Order of two Bloch levels at k = (1/2, 1/2, 0) in a body-centred tetragonal lattice with space group I4̄c2

A particle in the infinite continuum has H = −∇² + V, with

V = 3 C₁ + 4 C₂
C₁ = cos 2x sin 2z − cos 2y sin 2z
C₂ = sin 2x sin y cos 3z − sin x sin 2y cos 3z

The coordinates are the phases bᵢ·r of the conventional cell's reciprocal basis, so ∇² = ∂x² + ∂y² + 0.25∂z², with energies in units of ħ²b₁²/2m. Reciprocal vectors G = (h, j, l) have integer entries with h + j + l even, and |G|² = h² + j² + 0.25l².

At Bloch vector k = (1/2, 1/2, 0), sector A is odd under (x, y, z) → (−x, −y, z) and (−y, −x, −z + π). Sector B is even under (−x, −y, z) and (y, x, −z + π). Bound their lowest levels, E_A and E_B, and Δ = E_B − E_A.

Bounds and percentage ranges are rounded outwards (lower limits down, upper ones up), and each term in a sum's upper bound is rounded up. Percentages, and bounds on Δ for this V, come from the printed numbers.

Term by term V ≥ −(3×2 + 4×2) = −14, and subdividing the cell proves V ≥ v = −8.07.

Sector A has symmetrized waves of kinetic energy 0.5, 0.75, 1.5, …, of which seven are needed.

function | kinetic energy t | mean square
f₁ = sin(x/2 + y/2) | 0.5 | 1/2
f₂ = sin(3x/2 − y/2) sin 2z + sin(x/2 − 3y/2) sin 2z | 3.5 | 1/2
f₃ = sin(3x/2 + y/2) cos 3z − sin(x/2 + 3y/2) cos 3z | 4.75 | 1/2
f₄ = sin(3x/2 − 3y/2) cos 3z | 6.75 | 1/4
f₅ = sin(5x/2 + y/2) sin 2z − sin(x/2 + 5y/2) sin 2z | 7.5 | 1/2
f₆ = sin(5x/2 − y/2) cos 3z + sin(x/2 − 5y/2) cos 3z | 8.75 | 1/2
f₇ = sin(5x/2 + 3y/2) cos 3z − sin(3x/2 + 5y/2) cos 3z | 10.75 | 1/2

C₁f₁ = −(1/2) f₂ + (1/2) f₅
C₂f₁ = (1/4) f₃ − (1/2) f₄ + (1/4) f₆ − (1/4) f₇
Vf₁ = −1.5 f₂ + f₃ − 2 f₄ + 1.5 f₅ + f₆ − f₇

So f₁ has energy θ = 0.5, and squared couplings (after normalization) w₂ = 1.5² = 2.25, w₃ = 1² = 1, w₄ = 2²/2 = 2, w₅ = 1.5² = 2.25, w₆ = 1² = 1 and w₇ = 1² = 1. W = V − v is nonnegative with mean 8.07 in f₁, so Cauchy–Schwarz gives W ≥ |Wf₁⟩⟨Wf₁|/⟨f₁, Wf₁⟩ (Aronszajn). This rank-one term lifts the lowest level of −∇² + v from −7.57 to at least E, for any E between that and the next level, −7.32, at which Σ w/(t + v − E) ≤ 8.07²/(E + 7.57) − 8.07. At E = −7.33 the left side is 2.25/2.76 + 1/4.01 + 2/6.01 + 2.25/6.76 + 1/8.01 + 1/10.01 ≤ 0.816 + 0.250 + 0.333 + 0.333 + 0.125 + 0.100 = 1.957 and the right is at least 263.283, so E_A ≥ −7.33. V averages 0 in f₂, so f₁ + u f₂ has energy (0.5 − 3 u + 3.5 u²)/(1 + u²), and u = 0.41 gives E_A ≤ −0.12.

Sector B starts at t = 0.5, 0.75, 1.5, …, of which six are needed.

function | t | mean square
g₁ = cos(x/2 + y/2) | 0.5 | 1/2
g₂ = cos(3x/2 − y/2) sin 2z − cos(x/2 − 3y/2) sin 2z | 3.5 | 1/2
g₃ = cos(3x/2 + y/2) cos 3z − cos(x/2 + 3y/2) cos 3z | 4.75 | 1/2
g₄ = cos(5x/2 + y/2) sin 2z − cos(x/2 + 5y/2) sin 2z | 7.5 | 1/2
g₅ = cos(5x/2 − y/2) cos 3z − cos(x/2 − 5y/2) cos 3z | 8.75 | 1/2
g₆ = cos(5x/2 + 3y/2) cos 3z − cos(3x/2 + 5y/2) cos 3z | 10.75 | 1/2

C₁g₁ = (1/2) g₂ + (1/2) g₄
C₂g₁ = −(1/4) g₃ + (1/4) g₅ − (1/4) g₆
Vg₁ = 1.5 g₂ − g₃ + 1.5 g₄ + g₅ − g₆

Here θ = 0.5, and w₂ = 1.5² = 2.25, w₃ = 1² = 1, w₄ = 1.5² = 2.25, w₅ = 1² = 1 and w₆ = 1² = 1. Now W has mean 8.07, and E = −7.33 lies between −7.57 and −7.32. The sum is 2.25/2.76 + 1/4.01 + 2.25/6.76 + 1/8.01 + 1/10.01 ≤ 0.816 + 0.250 + 0.333 + 0.125 + 0.100 = 1.624, against 8.07²/0.24 − 8.07 ≥ 263.283, so E_B ≥ −7.33. V averages 0 in g₂, so g₁ + u g₂ has energy (0.5 + 3 u + 3.5 u²)/(1 + u²), and u = −0.41 gives E_B ≤ −0.12.

So far −7.21 ≤ Δ ≤ 7.21, which leaves the order open. Now let P project on a sector's n functions of least kinetic energy, listed above or not. Ritz's upper bound ignores the rest. Schur's lower bound keeps the couplings to them, but lowers V to −8.07 among them. Aronszajn's lowers W = V + 8.07 ≥ 0 to WP(PWP)⁻¹PW, and also bounds the second level, which Temple's inequality needs.

sector | n | Ritz (upper) | Schur | Aronszajn | Temple | (upper − best lower)/splitting | time
A | 1 | 0.50 | −7.33 | −7.33 | no bound | 9131% | 2 ms
A | 3 | 0.50 | −5.60 | −5.58 | no bound | 7090% | 2 ms
A | 7 | 0.20 | −5.17 | −4.75 | no bound | 5773% | 3 ms
A | 18 | −0.43 | −3.12 | −2.56 | no bound | 2484% | 4 ms
A | 40 | −1.14 | −1.40 | −1.36 | no bound | 257% | 7 ms
A | 91 | −1.240 | −1.288 | −1.284 | −7.970 | 51% | 22 ms
A | 205 | −1.2721 | −1.2733 | −1.2733 | −1.5162 | 1.4% | 93 ms
B | 1 | 0.50 | −7.33 | −7.33 | no bound | 9131% | 2 ms
B | 3 | 0.50 | −5.64 | −5.58 | no bound | 7090% | 2 ms
B | 7 | 0.14 | −5.29 | −4.78 | no bound | 5738% | 3 ms
B | 18 | −0.50 | −2.71 | −2.24 | no bound | 2029% | 4 ms
B | 40 | −1.02 | −1.37 | −1.31 | no bound | 338% | 8 ms
B | 91 | −1.165 | −1.197 | −1.195 | −10.254 | 35% | 23 ms
B | 205 | −1.1862 | −1.1878 | −1.1877 | −1.7042 | 1.7% | 0.1 s

Hence 0.0844 ≤ Δ ≤ 0.0871, and A is lower. The table's percentages take the splitting as 0.08575. Among all the levels at this k (uncertified), E_A is band 1.

First-order perturbation theory gives Δ = 0, missing the splitting. Second order gives 0.5 − 2.25/3 − 1/4.25 − 2/6.25 − 2.25/7 − 1/8.25 − 1/10.25 ≈ −1.3455 for A, which is provably too low, by 82% to 87% of |Δ|. For B it gives 0.5 − 2.25/3 − 1/4.25 − 2.25/7 − 1/8.25 − 1/10.25 ≈ −1.0255, which is provably too high, by 184% to 193% of |Δ|.

With λV in place of V, the two unrounded second-order sums predict Δ ≈ 0.32 λ².

λ | predicted | certified Δ
−1 | 0.320 | [0.0851, 0.0861]
0.25 | 0.0200 | [0.0184, 0.0185]
0.5 | 0.0800 | [0.0574, 0.0576]
1 | 0.320 | [0.0844, 0.0871]
2 | 1.28 | [0.014, 0.045]
4 | 5.12 | [−0.27, 0.29]